Local-energy lower bounds in the S sector of charges −1, −1, +1 with masses 4, 1, 1

Particles 1, 2 and 3 have charges −1, −1, +1 and masses 4, 1, 1, and move in continuous space. With ħ = 1,
H = p₁²/8 + p₂²/2 + p₃²/2 − 1/r₁ − 1/r₂ + 1/r₁₂,
where r₁ and r₂ are measured from particle 3 and p₃ = −p₁ − p₂.
The S sector has L = 0 and even parity. Its continuum starts at E∞ = −0.4, the 1s energy of the pair (1, 3), whose reduced mass is 0.8. Bound the bottom E₁ of its spectrum from below without knowing any higher level, with gaps relative to |E∞|.

Bounds are rounded outwards (lower ones down, upper ones up). Gaps come from the printed numbers, as does the final percentage, which is rounded up.

Barta's inequality. Take φ = exp(−S), which needn't be normalizable. Writing ψ = φf gives ⟨H⟩ = ∫ |φ|² Σᵢ|∇ᵢf|²/(2mᵢ) + ⟨Hφ/φ⟩, so E₁ is at least the infimum of the local energy Hφ/φ = V + Σᵢ(ΔᵢS − |∇ᵢS|²)/(2mᵢ). The poles of the potential V cancel if S's slope in each distance is exactly that pair's reduced mass times its attraction, here 0.8 × 1, 0.5 × 1 and −0.8 × 1. That gives S₀ = 0.8r₁ + 0.5r₂ − 0.8r₁₂ and, with θᵢ the angle at particle i,
Hφ/φ = −1.05 + 0.16 cos θ₁ + 0.4 cos θ₂ − 0.4 cos θ₃.
This is least on a straight line, since a stationary triangle would need all three cosines' coefficients to share a strict sign. With particle 1, 2 or 3 in the middle it is −1.21, −1.69 or −0.09, so E₁ ≥ −1.69. Dropping the repulsion and p₃² gives −2.5, which is worse. From above, 126 Hylleraas terms reach only −0.399941, so the bound is E₁ ≤ E∞ ≤ −0.400000.

Cubic corrections. Take S = S₀ + P/(ℓ² + r₁² + r₂²) with ℓ = 3, where the cubic P leaves those slopes unchanged wherever two particles meet. Hφ/φ is concave in P, so the best P solves a convex problem. Its terms were dropped one at a time, always the one least missed on a sample of triangles. The table admits them in the reverse order, and gives the best bound so far:
term added | E₁ ≥ | gap/|E∞|
r₁₂² | −1.69 | 3.2
r₁(r₂² − r₁₂²) | −1.252 | 2.1
r₂³ | −1.193 | 2.0
r₂(r₁² − r₁₂²) | −1.128 | 1.8
[r₁r₂(r₁ + r₂ − r₁₂) + r₁₂(r₁² + r₂²)/2] | −1.124 | 1.8
r₁₂³ | −1.105 | 1.8
r₁³ | −0.844 | 1.1
r₁₂(r₁² − r₂²) | −0.832 | 1.1
r₁² | −0.782 | 0.96
r₂² | −0.778 | 0.95
With all the terms, ℓ = 1 gives −0.929, ℓ = 8 gives −0.977 and ℓ = 20 gives −1.337.

Certificates. Clearing denominators turns Hφ/φ − E into a polynomial of degree 11, and its Bernstein coefficients are checked to be nonnegative on boxes of size and shape that cover all triangles, however large. With P's coefficients rounded, which can cost a little,
P = 1.2r₁₂² − 0.37r₁(r₂² − r₁₂²) proves E₁ ≥ −1.265;
P = 2.16r₁₂² − 0.694r₁³ − 0.668r₂³ − 0.727r₁₂³ − 1.05r₁(r₂² − r₁₂²) − 0.973r₂(r₁² − r₁₂²) + 1.16[r₁r₂(r₁ + r₂ − r₁₂) + r₁₂(r₁² + r₂²)/2] proves E₁ ≥ −0.849;
P = 1.56r₁² + 1.99r₁₂² − 0.661r₁³ − 0.695r₂³ − 0.632r₁₂³ − 1.04r₁(r₂² − r₁₂²) − 0.787r₂(r₁² − r₁₂²) − 0.327r₁₂(r₁² − r₂²) + 1.09[r₁r₂(r₁ + r₂ − r₁₂) + r₁₂(r₁² + r₂²)/2] proves E₁ ≥ −0.785. On a few triangles, the local energy of S₀ compares as follows with that for the last P, whose three parts use the unrounded slopes:
r₁, r₂, r₁₂ | Hφ/φ for S₀ | S's three slopes | V | terms linear in S | quadratic term | Hφ/φ
1, 2, 1 | −1.21 | 0.915, 0.134, −0.169 | −0.50 | 1.16 | −0.70 | −0.04
1, 5, 4 | −1.21 | 0.769, −0.176, 0.399 | −0.95 | 0.92 | −0.22 | −0.25
2, 1, 1 | −1.69 | 0.719, 0.422, −0.273 | −0.50 | 0.89 | −0.92 | −0.53
2, 3, 4 | −0.49 | 0.751, 0.139, 0.259 | −0.58 | 0.26 | −0.45 | −0.77
2, 10, 10 | −0.68 | 0.796, −0.136, 0.222 | −0.50 | 0.41 | −0.41 | −0.50
3, 4, 5 | −0.63 | 0.550, 0.0200, 0.318 | −0.38333 | 0.01772 | −0.28415 | −0.64976
4, 5, 1 | −1.21 | 0.828, −0.0544, −0.365 | 0.5500 | −0.0305 | −0.5645 | −0.0450
5, 2, 4 | −1.29 | 0.101, 0.468, 0.195 | −0.45 | 0.47 | −0.26 | −0.24

What holds the cubic bound down at ℓ = 3. The dual optimum (uncertified) is a distribution over the triangles where Hφ/φ is least. Each row merges nearby triangles and shows the heaviest:
weight | r₁, r₂, r₁₂
45% | 2.26, 3.07, 4.36
20% | infinitely large, as 1.00 : 1.00 : ≈ 0 (flat)
18% | 1.01, 1.01, ≈ 0 (flat)
10% | ≈ 0, 3.09, 3.09 (flat)
5% | infinitely large, as 1.00 : ≈ 0 : 1.00 (flat)
2% | 2.19, ≈ 0, 2.19 (flat)
< 1% | all others

Higher degrees. Take S = S₀ + P/(ℓ² + r₁² + r₂²)ⁿ, with P of degree 2n + 1 and ℓ from a coarse scan:
n | coefficients | ℓ | E₁ ≥ | gap/|E∞| | seconds
1 | 10 | 3 | −0.778 | 0.95 | 0.9
2 | 40 | 3 | −0.4308 | 0.077 | 8
3 | 98 | 3 | −0.400615 | 0.0015 | 80
So −0.400615 ≤ E₁ ≤ −0.400000. That doesn't decide whether particle 2 binds, but any binding is under 0.16% of |E∞|.